Is there a gap in a qutrit chain with the moves 01 ↔ 10, 02 ↔ 11 and 12 ↔ 21?

Each site of an infinite chain has the states |0⟩, |1⟩, |2⟩, and H = Σhᵢ, where hᵢ acts on 2 consecutive sites as P₁ + P₂ + P₃ + P₄, with orthogonal projectors on
P₁: |01⟩ − 2|10⟩
P₂: 3|02⟩ − |11⟩
P₃: |12⟩ − 2|21⟩
P₄: |22⟩
Bound Δ, the infimum of the positive spectrum over all finite defects and domain walls between zero-energy states.

All bounds are rounded outwards (lower ones down, upper ones up). The percentage width comes from the printed bounds, as does the percentage after “at least”, which is rounded down.

The moves conserve the count N(1) + 2N(2). Up to period 3, the repeating pattern on which no term acts is 0.

Upper bounds. H maps a finite defect in such patterns only to other shapes and positions of it, and any positive level among these is at least Δ (z is the Bloch phase per step, tried at ±1). A search of hundreds of defects for low levels gave these examples:
- …000 1 000… only hops, in steps of 1. On it 5H = 5 − 2z − 2z⁻¹. At z = 1 this is 1/5.
- …000 22 000… reaches more than 1000 shapes. Keeping 3, 10, 40, 200, 1000 of them, always adding the narrowest neighbour (widths up to 3, 4, 6, 10, 18), and minimizing ⟨H²⟩/⟨H⟩, which ignores zero modes, gives Δ ≤ 0.836, 0.366, 0.157, 0.147, 0.147, the last at z = 1.

On 3 sites, h₁+h₂ splits the strings on which it acts into connected classes:
001 010 100: [[1,−2,0], [−2,5,−2], [0,−2,4]]/5, eigenvalues 0, 3/5, 7/5
002 011 020 101 110: [[9,−3,0,0,0], [−3,3,0,−4,0], [0,0,9,0,−3], [0,−4,0,10,−4], [0,0,−3,−4,9]]/10, characteristic polynomial x(1250x⁴ − 5000x³ + 7175x² − 4350x + 927), eigenvalues 0, 0.496, 0.921, 1.08, 1.50
012 021 102 111: [[4,−4,−4,0], [−4,17,0,−3], [−4,0,17,−3], [0,−3,−3,2]]/10, eigenvalues 0, 3/10, 17/10, 2
022 112 121 202 211: [[19,−3,0,0,0], [−3,3,−4,0,0], [0,−4,10,0,−4], [0,0,0,9,−3], [0,0,−4,−3,9]]/10, characteristic polynomial (x − 1)(625x⁴ − 2500x³ + 3025x² − 1050x + 36), eigenvalues 0.0384, 0.515, 1, 1.49, …
120 201 210: [[1,0,−2], [0,1,−2], [−2,−2,8]]/5, eigenvalues 0, 1/5, 9/5
122 212 221: [[6,−2,0], [−2,5,−2], [0,−2,9]]/5, eigenvalues 3/5, 7/5, 2
220: 1
222: 2

Lower bounds. Let εₘ be the least nonzero level of m consecutive terms with open ends. Terms more than 1 apart commute, so their products are ≥ 0, and ‖h‖ ≤ 1. Squaring the block and adding its translates, as Knabe did, then gives Δ ≥ (mεₘ − 1)/(m − 1), which no length below makes positive. More flexibly, a semidefinite program makes Σᵢⱼhᵢhⱼ/(m − |i − j|) − γΣhᵢ/m + Y⊗1 − 1⊗Y ≥ 0 on the block, where Y acts on the excited states of m − 1 terms, within each class of strings that they connect. Over all translates Y cancels and only distant products are missing, so H² ≥ γH and Δ ≥ γ.
m | largest matrix | εₘ ≥ | in the class of | unknowns in Y | γ | seconds
2 | 5 | 0.0384 | 022 | 4 | fails (≈ −0.46) | 0.03
3 | 12 | 0.0108 | 0220 | 45 | fails (≈ −0.18) | 0.06
4 | 30 | 0.00110 | 02200 | 350 | 0.0410 | 0.3
5 | 76 | 0.00008 | 022000 | 2586 | 0.102 | 8
6 | 196 | 0.000005 | 0220000 | – | not run | 0.3

What mattered at m = 4. Each version of that inequality is limited by a worst block state (uncertified), whose products at distance 0, 1, … add up to about the best γ, in units of its energy. With Y = 0 it has 38, 48, 12, 2% of its energy on successive terms, whereas Y forces equal shares.
version | % of its energy in the leading parts of h | products by distance | γ
Y = 0 | P₂: 35, P₄: 31, P₃: 17, P₁: 17 | 1.000, −1.336, 0.009, 0.001 | none
no products beyond distance 1 | P₃: 33, P₁: 32, P₂: 32, P₄: 3 | 1.000, −1.163 | none
full | P₁: 34, P₂: 29, P₄: 19, P₃: 18 | 1.0000, −1.0000, 0.0325, 0.0086 | 0.0410

So 0.102 ≤ Δ ≤ 0.147, a width of 31% of the upper bound. The level ε₆ ≤ 0.000006, with 35, 48, 14, 3, <1, <1% of its energy on successive terms, lies at least 99% below Δ: the ends put it inside the bulk gap.